Bounds on the strength of the ¹Ag → ¹B₁u line of 1,4-dioxin

1,4-Dioxin, C₄H₄O₂, is the planar ring O–CH–CH–O–CH–CH, numbered 1 to 6 in that order. The ring atoms lie on a circle in the yz plane, with z pointing from its centre to O1 and numbers increasing from +z towards +y, and outside bonds are radial. Its bonds, and their symmetric copies, are O1–C2 = 1.37, C2–C3 = 1.34 and C–H = 1.09 Å. Ĥ is the Coulomb Hamiltonian of 8 π electrons (36 more are frozen) in 6 orbitals: π₁² π₂² π₃² π₄² of Hartree–Fock (RHF) in cc-pVDZ, and the 2 virtual π combinations closest to the STO-3G space. Its rounded integrals define a finite-basis problem, not the continuum one. Energies are in mEh, with totals counted from E(RHF) = −303.454 Eh. The Fock levels are π₁ −643 (30% each on O1 and O4), π₂ −576 (43% each on O1 and O4), π₃ −397, π₄ −287 (20% each on O1 and O4), π₅ 248 and π₆ 340. Percentages are uncertified weights of orbitals on atoms and, below, of vectors in excitations i → a of the RHF determinant (only the largest are listed). The active orbitals are then relaxed to minimize the mean energy of the two states below (CASSCF), and keep their names.

ψ₀ is the lowest of 33 ¹Ag states and ψ₁ the lowest of 24 ¹B₁u states (in D₂h), ω above it. Bound T = |⟨ψ₁|Σz|ψ₀⟩|, with the sum over electrons, in bohr, and this component's oscillator strength f = ⅔ωT² (ω in Eh), given sharp floors under the next level of each symmetry. The trial pairs φ₀, φ₁ start from the determinant with RHF's occupations and its best combination of single excitations (rank 0/1), and are improved by the Ritz method in their Krylov spaces. Bounds are rounded outwards. Widths are taken from the printed bounds; other table entries, intermediate steps and diagnostics use unrounded values.

As an exception, the bounds on f come from the printed ones on T and ω. The sines s₀ and s₁ and the margin e are rounded up.

ψ₁ is 69% π₄ → π₆ and 24% π₃ → π₅. The second levels, rounded down and proved by untimed Cholesky factorizations, are β = 252 for ¹Ag (56% π₄² → π₅²) and 367 for ¹B₁u (67% π₃ → π₅). Filling the highest eigenvalues of z in these orbitals, 2.55, 1.36, 1.29 and −1.29, with 8 electrons gives ‖Σz‖ ≤ 7.9.

A trial state with mean energy E and spread σ is within an angle tan θ ≤ σ/(β − E) of its target; call the resulting sines s₀ and s₁. Let t = |⟨φ₁|Σz|φ₀⟩|, and let Δ_j = √(‖Σz φ_j‖² − t²) be the size of whatever else the operator makes of φ_j. Splitting each ψ along and across its φ, Cauchy–Schwarz puts T within e = s₁Δ₀ + s₀Δ₁ + s₀s₁‖Σz‖ of t cos θ₀ cos θ₁.

At Krylov 6, tan θ₀ ≤ 3.034/(252 + 48.456) and tan θ₁ ≤ 5.544/(367 − 310.603), so s₀ = 0.0101 and s₁ = 0.0979. There t = 0.5226, Δ₀ = 2.10 (64% π₃ → π₅ and 30% π₄ → π₆) and Δ₁ = 2.12 (52% π₄² → π₆² and 22% π₃² → π₅²). So e = 0.0979×2.10 + 0.0101×2.12 + 0.0101×0.0979×7.9 ≈ 0.235, and T lies between 0.9952×0.5226 − e and 0.5226 + e, in [0.28, 0.76]. Temple's corrections σ²/(β − E) are 0.0306 and 0.545, which put ω in [358.51, 359.10] about E₁ − E₀ = 359.060.
trial pair | dimensions | ms | t | Δ₀ | Δ₁ | s₀ | s₁ | T | ω | f
rank 0/1 | 1/3 | 0.3 | 0.4876 | 2.77 | 2.27 | 0.588 | 0.992 | [0, 9.2] | [−779, 478] | ≤ 27
Krylov 2 | 2/2 | 0.2 | 0.4707 | 2.24 | 2.11 | 0.275 | 0.831 | [0, 4.8] | [253, 385] | [0, 6.0]
Krylov 4 | 4/4 | 0.5 | 0.4941 | 2.10 | 2.09 | 0.0571 | 0.353 | [0, 1.6] | [351.4, 360.3] | [0, 0.62]
Krylov 6 | 6/6 | 0.8 | 0.5226 | 2.10 | 2.12 | 0.0101 | 0.0979 | [0.28, 0.76] | [358.51, 359.10] | [0.01, 0.14]
Krylov 8 | 8/8 | 1 | 0.6242 | 2.07 | 2.14 | 0.00363 | 0.111 | [0.38, 0.87] | [358.17, 358.88] | [0.03, 0.19]

At Krylov 8, 95% of e comes from the upper state's angle alone; the upper state is 57 below its β, and the lower one 300. At Krylov 6, T's interval, of first order in the errors, is 92% of its middle wide, while ω's, of second order, is 0.16%. This space has no diffuse or outer correlating orbitals, so the real line can lie far from the model's. The starting pair gives f = 0.0548, inside the enclosure.